Adsorbed layer on the checkerboard lattice, with V₁, V₂, V₃ and W

The infinite checkerboard lattice consists of the integer points (x, y) with x + y odd, with metric R² = x² + y². Only symmetries that also keep the grid of points with x and y both even count. Each site has an occupation n = 0 or 1, and H = Σ V nᵢnⱼ + Σ W nᵢnⱼnₖ, counting each pair once, with couplings labelled by symmetry class. The particles model adatoms on the bridge sites of an fcc(100) face, ignoring any lower symmetry of the substrate. W acts on every image of the right triangle (−1,0), (1,0), (0,1) (2 per site).

class | R² | example | pairs per site
1 | 2 | (1,0) to (0,1) | 2
2 | 4 | (−1,0) to (1,0) | 1
3 | 8 | (−1,0) to (1,2) | 2

Bound the least energy per site E₀ at each coverage θ from 0 to 1, for (V₁, V₂, V₃, W) = (4, 1, 4, 1), (12, −2, 2, −3), (10, 1, 2, −3), (10, −5, 5, −1) and (6, 1, 3, −2).

With spatial averages θ = ⟨n⟩, P = ⟨nᵢnⱼ⟩ and T = ⟨nᵢnⱼnₖ⟩, the energy per site is E = 2V₁P₁ + V₂P₂ + 2V₃P₃ + 2WT. An inequality that holds in every state of a small cluster can be averaged over all the cluster's symmetry images. That makes it a linear constraint on these moments in any configuration, periodic or not. Below, a, b, c, … are the values on a cluster's sites, in order, and brackets give the classes of their pairs. Coexisting domains of two structures attain the chord between their points (θ, E). Kanamori's method proves a chord to be E₀ by writing E minus the chord as a sum of nonnegative terms.

For (4, 1, 4, 1), E = 8P₁ + P₂ + 8P₃ + 2T. A search of periodic cells suggests these structures, with moments (θ, P₁, P₂, P₃, T):
I: the empty lattice; (0, 0, 0, 0, 0); E = 0
II: particles only where y ≡ 1 mod 4 (4-site cell); (1/4, 0, 0, 0, 0); E = 0
III: particles only where y ≡ 0 mod 3 (6-site cell); (1/3, 0, 1/6, 0, 0); E = 1/6
IV: particles only at (1,0), (0,1), (2,1), (1,2), with periods (4,0), (0,4) (8-site 2×2 cell); (1/2, 1/4, 0, 0, 0); E = 2
V: vacancies only where y ≡ 0 mod 3 (6-site cell); (2/3, 1/3, 1/2, 1/3, 1/6); E = 37/6
VI: vacancies only where y ≡ 1 mod 4 (4-site cell); (3/4, 1/2, 1/2, 1/2, 1/4); E = 9
VII: the full lattice; (1, 1, 1, 1, 1); E = 19

Chord I–II is exact, as E = 8P₁ + P₂ + 8P₃ + 2T ≥ 0.
On the square a (0,−1), b (−1,0), c (1,0), d (0,1) [ab, ac, bd, cd in class 1; ad, bc in 2], the integer N = a+b+c+d has ⟨N⟩ = 4θ and ⟨N²⟩ = 4θ + 8P₁ + 4P₂, so (N−1)(N−2) ≥ 0 gives L₁ = 1 − 4θ + 4P₁ + 2P₂ ≥ 0.
Chord II–III is exact, as E − (2θ − 1/2) = (1/2)L₁ + 6P₁ + 8P₃ + 2T ≥ 0.
On the straight row a (0,−1), b (1,0), c (2,1) [ab, bc in 1; ac in 3], (a+b+c−1)(a+b+c−2) ≥ 0 gives L₂ = 1 − 3θ + 2P₁ + P₃ ≥ 0.
Chord III–IV is exact, as E − (11θ − 7/2) = (1/2)L₁ + 3L₂ + 5P₃ + 2T ≥ 0.
On (−1,0), (1,2) [in class 3], L₃ = ⟨(1−a)(1−b)⟩ = 1 − 2θ + P₃ ≥ 0.
On (−1,0), (1,0), (0,1) [ac, bc in 1; ab in 2; abc in T], L₄ = ⟨(1−a)(1−b)(1−c)⟩ = 1 − 3θ + 2P₁ + P₂ − T ≥ 0.
On the square a (0,−1), b (−1,0), c (1,0), d (0,1), add these lines, whose means follow the arrows:
  a + b + c + d → 4θ
  −2(ab + ac + bd + cd) → −8P₁
  −2(ad + bc) → −4P₂
  3(abc + abd + acd + bcd) → 12T
Over 2⁴ states the least sum is 0, so L₅ = θ − 2P₁ − P₂ + 3T ≥ 0.
Chord IV–V is exact, as E − (25θ − 21/2) = 3L₂ + 5L₃ + (5/2)L₄ + (3/2)L₅ ≥ 0.
On the sites of L₄, ⟨a(1−b)(1−c) + b(1−a)(1−c)⟩ = 2θ − 2P₁ − 2P₂ + 2T, so L₆ = θ − P₁ − P₂ + T ≥ 0.
Chord V–VI is exact, as E − (34θ − 33/2) = 8L₃ + (17/2)L₄ + (3/2)L₅ + 6L₆ ≥ 0.
On (−1,0), (1,0) [in class 2], L₇ = ⟨(1−a)(1−b)⟩ = 1 − 2θ + P₂ ≥ 0.
Chord VI–VII is exact, as E − (40θ − 21) = 8L₃ + 10L₄ + 12L₆ + 3L₇ ≥ 0.

So at chemical potential μ the ground state has θ = 1/4 for 0 < μ < 2, θ = 1/3 for 2 < μ < 11, θ = 1/2 for 11 < μ < 25, θ = 2/3 for 25 < μ < 34 and θ = 3/4 for 34 < μ < 40. A linear program at fixed θ also bounds E₀, starting from the range that the one-site moment leaves each term alone (Fréchet's inequalities). The table gives its bound at the θ of II, III, IV, V and VI as larger clusters are admitted, and the worst gap there, relative to the 5/2 by which IV beats a random arrangement with the same θ, which has E = 9/2.

θ | 1/4 | 1/3 | 1/2 | 2/3 | 3/4 | gap
each term alone (Fréchet) | 0 | 0 | 0 | 17/3 | 9 | 80%
plus L on ≤ 3 sites | 0 | 0 | 2 | 17/3 | 9 | 20%
plus L on ≤ 4 sites | 0 | 1/6 | 2 | 37/6 | 9 | 0

For (12, −2, 2, −3), E = 24P₁ − 2P₂ + 4P₃ − 6T. The candidates are:
I: θ = 0, E = 0
VIII: particles only where y ≡ 0 mod 4 (4-site cell); (1/4, 0, 1/4, 0, 0); E = −1/2
III: θ = 1/3, E = −1/3
IX: particles only where x ≡ 1 mod 2 (2-site cell); (1/2, 0, 1/2, 1/2, 0); E = 1
X: vacancies only where y ≡ 0 mod 4 (4-site cell); (3/4, 1/2, 3/4, 1/2, 1/2); E = 19/2
VII: θ = 1, E = 20

On (−1,0), (1,0), (0,1) [ac, bc in class 1; abc in T], ⟨ac(1−b) + bc(1−a)⟩ = 2P₁ − 2T, so L₈ = P₁ − T ≥ 0.
Chord I–VIII is exact, as E + 2θ = 2L₆ + 8L₈ + 18P₁ + 4P₃ ≥ 0.
On a (−1,0), b (1,0), c (−2,1), d (0,1), e (1,2) [ac, ad, bd, de in 1; ab in 2; be, cd in a further class 2′, with R² = 4; ae in 3; bc, ce in a further class 4, with R² = 10], N = 2a−b+c+d+e has ⟨N⟩ = 4θ and ⟨N²⟩ = 8θ + 8P₁ − 4P₂ + 4P₃, so (N−1)(N−2) ≥ 0 gives L₉ = 1 − 2θ + 4P₁ − 2P₂ + 2P₃ ≥ 0.
Chord VIII–III is exact, as E − (2θ − 1) = 6L₈ + L₉ + 14P₁ + 2P₃ ≥ 0.
Chord III–IX is exact, as E − (8θ − 3) = 2L₂ + 6L₈ + L₉ + 10P₁ ≥ 0.
On the sites of L₉, N = 2a−b+c+d+e has ⟨N⟩ = 4θ and ⟨N²⟩ = 8θ + 8P₁ − 4P₂ + 4P₃, so (N−2)(N−3) ≥ 0 gives L₁₀ = 3 − 6θ + 4P₁ − 2P₂ + 2P₃ ≥ 0.
Chord IX–X is exact, as E − (34θ − 16) = 10L₄ + 8L₆ + 4L₈ + 2L₁₀ ≥ 0.
Chord X–VII is exact, as E − (42θ − 22) = 4L₃ + 18L₄ + 20L₆ + 8L₈ ≥ 0.
So θ = 1/4 for −2 < μ < 2, θ = 1/3 for 2 < μ < 8, θ = 1/2 for 8 < μ < 34 and θ = 3/4 for 34 < μ < 42.

For (10, 1, 2, −3), E = 20P₁ + P₂ + 4P₃ − 6T. The candidates are:
I: θ = 0, E = 0
II: θ = 1/4, E = 0
III: θ = 1/3, E = 1/6
IX: θ = 1/2, E = 5/2
X: θ = 3/4, E = 39/4
VII: θ = 1, E = 19

Chord I–II is exact, as E = 6L₈ + 14P₁ + P₂ + 4P₃ ≥ 0.
Chord II–III is exact, as E − (2θ − 1/2) = (1/2)L₁ + 6L₈ + 12P₁ + 4P₃ ≥ 0.
Chord III–IX is exact, as E − (14θ − 9/2) = (1/2)L₁ + 4L₂ + 6L₈ + 4P₁ ≥ 0.
Chord IX–X is exact, as E − (29θ − 12) = 6L₄ + L₆ + L₈ + 2L₁₀ ≥ 0.
Chord X–VII is exact, as E − (37θ − 18) = 4L₃ + 14L₄ + 13L₆ + 5L₈ ≥ 0.
So θ = 1/4 for 0 < μ < 2, θ = 1/3 for 2 < μ < 14, θ = 1/2 for 14 < μ < 29 and θ = 3/4 for 29 < μ < 37.

For (10, −5, 5, −1), E = 20P₁ − 5P₂ + 10P₃ − 2T. The candidates are:
I: θ = 0, E = 0
VIII: θ = 1/4, E = −5/4
III: θ = 1/3, E = −5/6
XI: particles only at (1,0), (3,0), (0,1), (0,3), with periods (4,0), (0,4) (8-site 2×2 cell); (1/2, 1/4, 1/2, 0, 1/4); E = 2
V: θ = 2/3, E = 43/6
X: θ = 3/4, E = 41/4
VII: θ = 1, E = 23

Chord I–VIII is exact, as E + 5θ = 5L₆ + 7L₈ + 18P₁ + 10P₃ ≥ 0.
Chord VIII–III is exact, as E − (5θ − 5/2) = 2L₈ + (5/2)L₉ + 8P₁ + 5P₃ ≥ 0.
Chord III–XI is exact, as E − (17θ − 13/2) = 4L₂ + 2L₈ + (5/2)L₉ + P₃ ≥ 0.
On a (2,−1), b (−1,0), c (1,0), d (0,1), e (1,2), add:
  −c − 2(a + d + e) → −7θ
  2ac + bd + cd + de → 5P₁
  −bc → −P₂
  ad + be → 2P₃
  ae − ab → 0, in class 4
  −bcd → −T
Over 2⁵ states the least sum is −3, so L₁₁ = 3 − 7θ + 5P₁ − P₂ + 2P₃ − T ≥ 0.
Chord XI–V is exact, as E − (31θ − 27/2) = 2L₂ + L₃ + (3/2)L₁₀ + 2L₁₁ ≥ 0.
Chord V–X is exact, as E − (37θ − 35/2) = 3L₃ + 4L₄ + 2L₆ + (7/2)L₁₀ ≥ 0.
Chord X–VII is exact, as E − (51θ − 28) = 10L₃ + 18L₄ + 23L₆ + 7L₈ ≥ 0.
So θ = 1/4 for −5 < μ < 5, θ = 1/3 for 5 < μ < 17, θ = 1/2 for 17 < μ < 31, θ = 2/3 for 31 < μ < 37 and θ = 3/4 for 37 < μ < 51. At θ = 1/2 the linear program's bound, with Fréchet's inequalities always kept, drops from 2 to 25/14 without L₂. No other single L matters there.

For (6, 1, 3, −2), E = 12P₁ + P₂ + 6P₃ − 4T. The candidates are:
I: θ = 0, E = 0
II: θ = 1/4, E = 0
III: θ = 1/3, E = 1/6
XI: θ = 1/2, E = 5/2
XII: vacancies only at (0,−3), (1,0), (3,0), (0,1), (0,3), (1,4), (3,4), (0,7), with periods (4,0), (2,10) (20-site cell); (3/5, 3/10, 9/20, 1/5, 1/5); E = 89/20
V: θ = 2/3, E = 35/6
X: θ = 3/4, E = 31/4
VII: θ = 1, E = 15

Chord I–II is exact, as E = 4L₈ + 8P₁ + P₂ + 6P₃ ≥ 0.
Chord II–III is exact, as E − (2θ − 1/2) = (1/2)L₁ + 4L₈ + 6P₁ + 6P₃ ≥ 0.
On a (0,−1), b (−1,0), c (1,0), d (3,0), e (0,1), f (2,1), g (1,2), add:
  −(a + d + e + g) − 2(b + c + f) → −10θ
  2(ac + cf) + ab + be + ce + df + eg → 9P₁
  bc + cd → 2P₂
  2af + bg + dg → 4P₃
  bf − ag → 0, in class 4
  −(abc + ace + bce) − 2cdf → −5T
Over 2⁷ states the least sum is −3, so L₁₂ = 3 − 10θ + 9P₁ + 2P₂ + 4P₃ − 5T ≥ 0.
Chord III–XI is exact, as E − (14θ − 9/2) = 3L₂ + (3/2)L₈ + (1/2)L₁₂ + P₃ ≥ 0.
On the sites of L₁₁, add:
  −2(c + e) − 3(a + d) → −10θ
  2(ac + cd) + bd + de → 6P₁
  2ad + be → 3P₃
  ae − ab → 0, in class 4
  −2bcd → −2T
Over 2⁵ states the least sum is −4, so L₁₃ = 4 − 10θ + 6P₁ + 3P₃ − 2T ≥ 0.
On a cluster of 8 sites, optimized weights (not listed), checked on all 2⁸ states, give L₁₄ = 53 − 148θ + 96P₁ + 12P₂ + 44P₃ − 36T ≥ 0.
Chord XI–XII is exact, as E − ((39/2)θ − 29/4) = (1/2)L₂ + (1/3)L₃ + (1/2)L₁₃ + (1/12)L₁₄ ≥ 0.
On a (0,−1), b (−1,0), c (1,0), d (0,1), e (2,1), f (1,2), add:
  −2(a + b + c + d + e + f) → −12θ
  2(ac + bd) + ab + cd + ce + df + ef → 9P₁
  ad + bc → 2P₂
  ae + bf → 2P₃
  −(abc + abd + acd + bcd) → −4T
Over 2⁶ states the least sum is −4, so L₁₅ = 4 − 12θ + 9P₁ + 2P₂ + 2P₃ − 4T ≥ 0.
Chord XII–V is exact, as E − ((83/4)θ − 8) = (3/4)L₂ + (5/4)L₃ + L₁₃ + (1/2)L₁₅ ≥ 0.
Chord V–X is exact, as E − (23θ − 19/2) = 3L₃ + (4/3)L₄ + (5/6)L₁₀ + (2/3)L₁₅ ≥ 0.
Chord X–VII is exact, as E − (29θ − 14) = 6L₃ + 8L₄ + 7L₆ + 3L₈ ≥ 0.
So θ = 1/4 for 0 < μ < 2, θ = 1/3 for 2 < μ < 14, θ = 1/2 for 14 < μ < 39/2, θ = 3/5 for 39/2 < μ < 83/4, θ = 2/3 for 83/4 < μ < 23 and θ = 3/4 for 23 < μ < 29.

The searches whose results were kept took 1 s.